Stark shift of (E)-1-bromopropene at 5 kV/cm

Treat (E)-1-bromopropene (SMILES C/C=C/Br) as a rigid rotor with principal axes a, b and c, ignoring nuclear spin. Its calculated dipole (B3LYP/def2-SVPD) is 2.03 D along the a axis and 0.15 D along the b axis. With no angular momentum about the field, a state is a function of the field's direction n = (x, y, z) in the frame (a, b, c). In GHz, with its rounded rotational constants, a coupling of 0.5034 per D·kV/cm and L = −i n×∇ on the unit sphere,

H = 40.68 L_x² + 1.666 L_y² + 1.617 L_z² − 5.11x − 0.38y.

Bound its lowest eigenvalue E, and how well 5 kV/cm orients the dipole. All claims are about this model, not about experiment.

Bounds, including derived ones and any figure marked "at least", are rounded outwards (lower ones down, upper ones up), and the field term's minimum is rounded down. Gaps and percentages come from the printed bounds.

The field term alone gives E ≥ −5.12411. To use the kinetic energy, take Barta's bound E ≥ min Hψ/ψ with ψ = exp(k·n). The linear part of this local energy is (3.283k_x − 5.11)x + (42.297k_y − 0.38)y, when k_z = 0, and the rest is −40.68(n×k)_x² − 1.666(n×k)_y² − 1.617(n×k)_z². Cancelling the linear part, with k ≈ (1.56, 0.00898, 0), proves E ≥ −4.04. The better choice k = (0.97, 0.009, 0) has

Hψ/ψ ≈ −1.9255x + 0.0007y − 0.0001x² + 0.0282xy − 1.5214y² − 1.5708z².

Add 1.571(x² + y² + z² − 1), which is zero, and complete the squares:

1.571(x + 0.008986y − 0.6129)² + 0.04944(y + 0.1818)² + 0.0001655z² − 2.1627.

Done in exact fractions, this gives E ≥ −2.163.

From above, k = (1.15, 0.009, 0) has |⟨n⟩| = coth 2|k| − 1/(2|k|) = 0.585536, with |k| = 1.15004, and energy (0.585536/1.15004)(1.6415·1.15² + 21.1485·0.009² − 5.11·1.15 − 0.38·0.009). Hence E ≤ −1.887.

For a convergent ladder, keep the spherical harmonics up to J, and within the rest replace the field term by its minimum, about −5.12411. That lowers H and leaves only shell J + 1 coupled; higher shells lie above 1.617(J + 2)(J + 3) − 5.12411. At J = 0 the coupled levels solve E = −5.11²/[3(−1.841 − E)] − 0.38²/[3(37.173 − E)], the rest of shell 1 lies at 37.222, and the bound is the least of all these.

J | lower | Ritz (upper) | gap/|E| | time
0 | −4.1 | 0 | 215% | 5 ms
1 | −2.04 | −1.73 | 16% | 6 ms
2 | −1.9044 | −1.8981 | 0.33% | 7 ms
3 | −1.902889 | −1.902838 | 0.0027% | 6 ms
4 | −1.9028817 | −1.9028814 | 1.6×10⁻⁵% | 7 ms

So the exponentials miss E by 14% from below and 0.83% from above, and the ladder passes them at J = 1 and J = 2. Second-order perturbation theory, −(5.11²/3.283 + 0.38²/42.297)/3 = −2.652, is too low by at least 0.74. Harmonic libration about the field, with quanta 4.071 and 4.390, gives half their sum less 5.12411, or −0.894, too high by at least 1.0. Taken alone, the dipole along a gives [−1.9021, −1.9020] and the dipole along b gives [−0.0011380, −0.0011379]; their sum is too low by at least 0.00025.

E is concave in the field, and its slope against the relative field is −√(5.11² + 0.38²)⟨cos⟩, for the angle between dipole and field. At 4.95 and 5.05 kV/cm it is at least −1.87286 and −1.93303, against at most −1.90288 midway. So (−1.87286 + 1.90288)/0.01 ≤ √(5.11² + 0.38²)⟨cos⟩ ≤ (−1.90288 + 1.93303)/0.01, and for (E)-1-bromopropene ⟨cos⟩ lies in [0.5858, 0.5884]. The last Ritz state has ⟨n⟩ = (0.588, 0.005, 0), uncertified, for a dipole along (0.997, 0.074, 0). The next eigenvalue of this H, 3.283 above E without a field, lies in [4.096235, 4.096241] by the last row's matrices, which is 5.99911 to 5.99913 above it.

Gaps and ratios use the printed bounds unless stated. Intermediate decimals and uncertified values are each rounded from full precision. The comparisons with E use the table's best bounds, which are tighter than the worked exponentials'.